The ground-state spin of Mn₁₀ as an elongated square bipyramid

Sites 1…8 are Mn²⁺ (s = 5/2); sites 9, 10 are Mn³⁺ (s = 2). H = Σ J Sᵢ·Sⱼ over 20 bonds (model values, cm⁻¹):
J = 4 on 1–9, 2–9, 3–9, 4–9, 5–10, 6–10, 7–10, 8–10
J = 1 on 1–2, 1–4, 1–5, 2–3, 2–6, 3–4, 3–7, 4–8, 5–6, 5–8, 6–7, 7–8
Without diagonalizing, which total spin from 0 to 24 has the least energy E(S)? M is the total Sᶻ.

Bounds are rounded outwards (lower ones down, upper ones up). Differences and the percentage come from the printed bounds.

Lieb–Mattis fails on the loop 1–2–9–1, with its 3 antiferromagnetic bonds. A best collinear state turns 5…9 down and frustrates 1–2, 1–4, 2–3, 3–4, 5–6, 5–8, 6–7, 7–8, for an energy −235 + 2×50 = −135 and |M| = 0.

S(A) sums the spins on the sites A, and a ⊗ b → c gives the sizes of two spins and of their sum. In a coupled state Sᵢ acts as gᵢS(A) (projection theorem), with g = 1 at first. Joining A to B adds the energy K times the product S(A)·S(B), where K = Σ J gᵢgⱼ over the bonds between them:
  Align S(1,2,3,4) to 10: g = 1/4, inner bonds 4×1×6.25 = 25.
  Align S(5,6,7,8) to 10: g = 1/4, inner bonds 4×1×6.25 = 25.
  S(1,2,3,4) with S₉, 10 ⊗ 2 → 8: product (72 − 110 − 6)/2 = −22, K = 4×4×(1/4) = 4, energy −88; g scales by (110 − 22)/72 = 11/9 and −2/9.
  S(1,2,3,4,9) with S₁₀, 8 ⊗ 2 → 10: product (110 − 72 − 6)/2 = 16, K = 0, energy 0; g scales by (72 + 16)/110 = 4/5 and 1/5.
  S(1,2,3,4,9,10) with S(5,6,7,8), 10 ⊗ 10 → 0: product (0 − 110 − 110)/2 = −110, K = 4×1×(11/45)×(1/4) + 4×4×(1/5)×(1/4) = 47/45, energy −1034/9.
So min E ≤ 2×25 − 88 − 1034/9 = −1376/9, with S = 0. A matrix-product state certifies E(0) ≤ −160.08. Any sector with a lower bound above that is out.

Split H − 8M into solvable pieces and their symmetry images, whose minima add up to a lower bound. M′ is a piece's own M:
  S₁·S₅ − 4M′ is least at 5/2 ⊗ 5/2 → 3: −2.75 − 4×3 = −14.75; likewise S₂·S₆, S₃·S₇ and S₄·S₈
  2 S₉·S(1,2,3,4) is least at 2 ⊗ 10 → 8: 2×(−22) = −44; likewise S₁₀·S(5,6,7,8)
  0.5 S(1,2,9)² − 2M′ is least at spin 1: 0.5×2 − 2×1 = −1 [8 images]
Bonds in several pieces get their full J: 2 + 2×1 = 4 on 1–9 (and bonds equivalent by symmetry). The pieces' fields total 4 + 2×2 = 8 on 1…8; 4×2 = 8 on 9, 10. Subtract the squares' s(s+1) terms, 94. The sum is −4×14.75 − 2×44 − 8×1 − 94 = −249, so at M = S, E(S) ≥ −249 + 8S. That reaches −160.08 at S ≈ 11.12, and excludes S ≥ 12.

A moment bound minimizes ⟨H⟩ requiring only ⟨O†O⟩ ≥ 0 for spin polynomials O of a given degree (at degree 3, scalars and vectors on connected sites), and that S² acts as S(S+1) in the moments used. Optimality adds two facts about a sector's lowest state: ⟨[H, Sᵢ·Sⱼ×Sₖ]⟩ = 0, and ⟨[O, [H, O]]⟩ ≥ 0 for O = Σ c Sᵢ·Sⱼ. Certified bounds on E(S) (costs are for S = 0), with a dash where one wasn't run:
S | multiplets | degree 1 (8 moments, <0.1 s) ≥ | degree 2 (114, <0.1 s) ≥ | + optimality (114, 0.2 s) ≥ | + degree 3 (739, 1 s) ≥ | trial ≤
0 | 53,570 | −201.01 | −162.06 | −161.45 | −160.20 | −160.08
1 | 155,525 | −200.58 | −161.65 | −161.12 | −159.79 | −159.51
2 | 242,725 | −199.74 | −160.80 | −160.36 | −158.95 | –
3 | 307,825 | −198.48 | −159.50 | – | – | –
4 | 346,675 | −196.79 | −157.74 | – | – | –
5 | 358,681 | −194.69 | −155.54 | – | – | –
6 | 346,529 | −192.16 | −152.91 | – | – | –
7 | 315,370 | −189.22 | −149.84 | – | – | –
8 | 271,690 | −185.85 | −146.35 | – | – | –
9 | 222,145 | −182.06 | −142.43 | – | – | –
10 | 172,585 | −177.85 | −138.10 | – | – | –
11 | 127,407 | −173.22 | −133.34 | – | – | –
The spins not listed are already excluded.

Degree 1 removes none; degree 2 removes S = 3 to 11; optimality removes none; degree 3 removes S = 1 and 2. E(0) is enclosed to 0.12 cm⁻¹ (0.075% of 160.08). So the ground state has S = 0, as the collinear state suggests. The lowest level of another spin lies between −159.79 + 160.08 = 0.29 and −159.51 + 160.2 = 0.69 cm⁻¹ higher.

Uncertified, symmetrized ⟨Sᵢ·Sⱼ⟩ at S = 0 in the last relaxation (trial state in brackets), for one bond of each symmetry class: 1.39 (1.39) on 1–2, −7.50 (−7.48) on 1–5, −4.42 (−4.42) on 1–9.